Two-electron density-matrix bounds for nitrous oxide (N₂O), (16e, 12o)

The model geometry is linear, with these bond lengths in Å: N1–N2 1.13; N2–O 1.17. H is the Coulomb Hamiltonian of 16 electrons in the 12 natural orbitals of a ¹A₁ CASSCF/STO-3G solution, with 3 inner orbitals (3 a₁) kept full. This finite model is defined by its integrals in double precision, and its lower bounds say nothing about the continuum.

Orbitals (C2v labels; main atomic weights):
1 (a₁): mainly s (σ); O 2s 85%
2 (a₁): mainly s (σ); N1 2s 74%, N2 2s 13%
3 (a₁): σ(N1–N2, N2–O); N1 2p 37%, N2 2s 36%
4 (b₁), 5 (b₂): π(N1–N2, N2–O); N2 2p 54%, O 2p 38%
6 (a₁): σ(N1–N2, N2–O); O 2p 39%, N2 2p 37%
7 (b₁), 8 (b₂): mixed π; N1 2p 48%, O 2p 44%
9 (b₁), 10 (b₂): π*(N1–N2, N2–O); N1 2p 43%, N2 2p 39%
11 (a₁): σ*(N1–N2, N2–O); N2 2s 43%, O 2p 30%
12 (a₁): σ*(N1–N2, N2–O); N2 2p 42%, N1 2p 24%, N1 2s 15%

The determinant Φ with occupations |222222220000⟩ lies at −181.1825 hartree. E is H's lowest singlet eigenvalue, in millihartree (mEh) from there, and −E will be called the correlation energy. How closely does each positivity condition bound E, and what does it forbid?

Energy bounds are rounded outwards (lower ones down, upper ones up). The gaps and percentages that follow come from the printed numbers, and are rounded down where marked ≥.

⟨H⟩ is linear in the one- and two-electron density matrices (the moments), so its minimum under conditions that every state obeys is a lower bound, here certified in interval arithmetic. The minimizing moments are called the optimum. With annihilators a, occupations n = a†a and their total N, ⟨B†B⟩ ≥ 0 for any linear combination B of monomials aa (D), a†a† (Q) or a†a (G). For aaa (T1) or a†aa (T2), the three-electron terms cancel in ⟨B†B + BB†⟩ ≥ 0. The moments are spin-invariant, and obey the sum rules ⟨X(N − 16)⟩ = ⟨XS_z⟩ = 0 for X = 1 or a†a. So the 16 electrons form 36 singlet and 84 triplet pairs, and the 8 holes 10 and 18. The 1,599 distinct moments fill blocks of these sizes.
operators | A₁ | A₂ | B₁ | B₂
D, Q, spin 0 | 33 | 9 | 18 | 18
D, Q, spin 1 | 21 | 9 | 18 | 18
G, spin 0 | 54 | 18 | 36 | 36
G, spin 1 | 54 | 18 | 36 | 36
T1, spin 1/2 | 178 | 108 | 143 | 143
T1, spin 3/2 | 56 | 54 | 55 | 55
T2, spin 1/2 | 540 | 324 | 432 | 432
T2, spin 3/2 | 234 | 162 | 198 | 198

H couples Φ by V = 290 mEh to a function with occupations |222222111100⟩ that lies Δ = 1057 above it, so those two alone reach about Δ/2 − √(V² + Δ²/4) = −74. Full CI (18,153 ¹A₁ functions) gives a state Ψ with the leading weights |222222220000⟩ 0.858, |222222111100⟩ 0.032, |222222022000⟩ 0.021, |222222200200⟩ 0.021, |222112221100⟩ 0.0058, |222221121010⟩ 0.0054 and occupations 1.998, 1.994, 1.982, 1.974, 1.974, 1.969, 1.902, 1.902, 0.127, 0.127, 0.039, 0.014. Ψ proves E ≤ −250.81 and is numerically exact, so a lower bound's gap to that is its own slack. Among cheaper upper bounds, CISD (173 functions) gives −213, CISDT (1,093 functions) gives −231.0 and CISDTQ (4,305 functions) gives −248.4.

In the ladder, Pauli caps each spin orbital at one electron. An eigenvalue is the least value of a condition's mean square over B with coefficients of norm 1, and the last column has those below −10⁻⁵ of the next two conditions, at each optimum.
conditions | E ≥ | gap | gap over −E | seconds | eigenvalues
D | −31177 | 30926.19 | 12331% | 1.2 | Q −6.9, G −55
D+Pauli | −23742 | 23491.19 | 9366% | 1.5 | Q −1.0, G −14
DQ | −2094 | 1843.19 | 735% | 1.3 | G −2.4, T1 −0.48
DG | −367.4 | 116.59 | 46% | 1.8 | Q −0.15, T1 −0.14
DQG | −285.9 | 35.09 | 14% | 2.0 | T1 −0.0080, T2 −0.014
DQG+T1 | −279.2 | 28.39 | 11% | 4.6 | T2 −0.0093
DQG+T2 | −253.66 | 2.85 | 1.1% | 43 | –
DQG+T1+T2 | −253.66 | 2.85 | 1.1% | 49 | –

D alone lets orbital 1 [mainly s (σ)] hold 6.94 electrons, and Pauli closes 24% of the D gap.

The D+Pauli optimum violates Q, for example on orbital 2 [mainly s (σ)]. For B = a†₂↑a†₂↓, B†B = (1−n₂↑)(1−n₂↓) = 1 − n₂↑ − n₂↓ + n₂↑n₂↓ has the mean 0.001 in Ψ, but −0.982 in that optimum. In all, Q closes 92% of the D+Pauli gap. Imposing this inequality alone gives E ≥ −23313, or 2.0% of the gain from Q.

The DQ optimum violates G, for example on orbitals 7, 8 [mixed π]. For B = a†₇↑a₈↑, B†B = (1−n₇↑)n₈↑ = n₈↑ − n₇↑n₈↑ has the mean 0.040 in Ψ, but −0.124 in that optimum. In all, G closes 98% of the DQ gap. Imposing this inequality alone gives E ≥ −2092, or 0.1% of the gain from G. All of G on these 2 orbitals gives E ≥ −2092, or 0.1% of that gain.

The DG optimum violates Q, for example on orbitals 7, 8 [mixed π]. For B = a†₇↑a†₈↑, B†B = (1−n₇↑)(1−n₈↑) = 1 − n₇↑ − n₈↑ + n₇↑n₈↑ has the mean 0.009 in Ψ, but −0.024 in that optimum. In all, Q closes 70% of the DG gap. Imposing this inequality alone gives E ≥ −366.2, or 1.5% of the gain from Q. All of Q on these 2 orbitals gives E ≥ −366.2, or 1.5% of that gain.

The DQG optimum violates T1, for example on orbitals 6 [σ(N1–N2, N2–O)] and 11, 12 [σ*(N1–N2, N2–O)]. Take B₁ = a₁₂↑a₁₁↓a₁₁↑ and B₂ = a₁₂↑a₆↓a₆↑ (braces are anticommutators).
rounded mean of | Ψ | DQG
{B₁†, B₁} = n₁₁↑n₁₁↓n₁₂↑ + (1−n₁₁↑)(1−n₁₁↓)(1−n₁₂↑) = 1 − n₁₁↑ − n₁₁↓ − n₁₂↑ + n₁₁↑n₁₁↓ + n₁₁↑n₁₂↑ + n₁₁↓n₁₂↑ | 0.9608 | 0.9655
{B₂†, B₂} = n₆↑n₆↓n₁₂↑ + (1−n₆↑)(1−n₆↓)(1−n₁₂↑) | 0.0044 | 0.0014
{B₁†, B₂} = [n₁₂↑ + (1−n₁₂↑)]a†₁₁↑a†₁₁↓a₆↓a₆↑ = a†₁₁↑a†₁₁↓a₆↓a₆↑ | −0.0421 | −0.0539
In the last column the cross term's size exceeds the Cauchy–Schwarz limit √(0.9655×0.0014) = 0.0368. For B = B₁ + 13B₂, ⟨B†B + BB†⟩ = 0.9655 + 169×0.0014 − 26×0.0539 = −0.1993, against 0.6098 in Ψ. In all, T1 closes 19% of the DQG gap. Imposing this 2×2 block alone gains next to nothing. All of T1 on these 3 orbitals gives E ≥ −285.7, or 3.0% of the gain from T1.

The DQG optimum violates T2, for example on orbitals 6 [σ(N1–N2, N2–O)] and 11, 12 [σ*(N1–N2, N2–O)]. Take B₁ = a†₆↓a₁₂↑a₁₁↑ and B₂ = a†₁₁↓a₁₂↑a₆↑.
rounded mean of | Ψ | DQG
{B₁†, B₁} = (1−n₆↓)n₁₁↑n₁₂↑ + n₆↓(1−n₁₁↑)(1−n₁₂↑) = n₆↓ − n₆↓n₁₁↑ − n₆↓n₁₂↑ + n₁₁↑n₁₂↑ | 0.9625 | 0.9643
{B₂†, B₂} = n₆↑(1−n₁₁↓)n₁₂↑ + (1−n₆↑)n₁₁↓(1−n₁₂↑) | 0.0042 | 0.0014
{B₁†, B₂} = −[n₁₂↑ + (1−n₁₂↑)]a†₁₁↑a†₁₁↓a₆↓a₆↑ = −a†₁₁↑a†₁₁↓a₆↓a₆↑ | 0.0421 | 0.0539
In the last column the cross term's size exceeds the Cauchy–Schwarz limit √(0.9643×0.0014) = 0.0367. For B = B₁ − 13B₂, ⟨B†B + BB†⟩ = 0.9643 + 169×0.0014 − 26×0.0539 = −0.2005, against 0.5777 in Ψ. In all, T2 closes 92% of the DQG gap. Imposing this 2×2 block alone gains next to nothing. All of T2 on these 3 orbitals gives E ≥ −285.6, or 0.9% of the gain from T2.

The DQG+T1 optimum violates T2, for example on orbitals 1, 2 [mainly s (σ)] and 3 [σ(N1–N2, N2–O)]. Take B₁ = a†₁↓a₃↑a₂↓ and B₂ = a†₁↓a₂↓a₁↑.
rounded mean of | Ψ | DQG+T1
{B₁†, B₁} = (1−n₁↓)n₂↓n₃↑ + n₁↓(1−n₂↓)(1−n₃↑) = n₁↓ − n₁↓n₂↓ − n₁↓n₃↑ + n₂↓n₃↑ | 0.00151 | 0.00154
{B₂†, B₂} = n₁↑(1−n₁↓)n₂↓ + (1−n₁↑)n₁↓(1−n₂↓) | 0.00050 | 0.00007
{B₁†, B₂} = −[(1−n₁↓)n₂↓ − n₁↓(1−n₂↓)]a†₃↑a₁↑ = (n₁↓ − n₂↓)a†₃↑a₁↑ | 0.00013 | 0.00064
In the last column the cross term's size exceeds the Cauchy–Schwarz limit √(0.00154×0.00007) = 0.00033. For B = B₁ − 2B₂, ⟨B†B + BB†⟩ = 0.00154 + 4×0.00007 − 4×0.00064 = −0.00074, against 0.00299 in Ψ. In all, T2 closes 90% of the DQG+T1 gap. Imposing this 2×2 block alone gains next to nothing. All of T2 on these 3 orbitals gains next to nothing.

The optima's moments, here and above, are uncertified. In this selection, n with no arrow counts both spins, and S is an orbital's spin.
rounded mean of | Ψ | DQG+T1+T2 | DQG+T1 | DQG | DQ
n₁ | 1.998 | 1.998 | 1.996 | 1.997 | 1.953
n₂ | 1.994 | 1.994 | 1.991 | 1.991 | 1.726
n₃ | 1.982 | 1.981 | 1.976 | 1.974 | 1.489
n₄, n₅ | 1.974 | 1.972 | 1.966 | 1.967 | 1.785
n₆ | 1.969 | 1.968 | 1.967 | 1.966 | 1.361
n₇, n₈ | 1.902 | 1.898 | 1.888 | 1.883 | 1.277
n₉, n₁₀ | 0.127 | 0.132 | 0.149 | 0.152 | 0.846
n₁₁ | 0.039 | 0.040 | 0.049 | 0.048 | 1.150
n₁₂ | 0.014 | 0.015 | 0.018 | 0.019 | 0.504
a†₉↑a†₉↓a₇↓a₇↑ | −0.144 | −0.146 | −0.158 | −0.164 | −0.462
a†₉↑a†₉↓a₄↓a₄↑ | −0.055 | −0.056 | −0.065 | −0.060 | 0.003
a†₁₁↑a†₁₁↓a₆↓a₆↑ | −0.042 | −0.043 | −0.051 | −0.054 | −0.096
S₇·S₉ | −0.029 | −0.028 | −0.031 | −0.029 | −0.019
S₆·S₁₁ | −0.012 | −0.012 | −0.012 | −0.012 | −0.022

So −253.66 ≤ E ≤ −250.81. CISD provably holds at least 213/285.9 ≥ 74.5% of the correlation energy by DQG, and 213/253.66 ≥ 83.9% by DQG+T1+T2.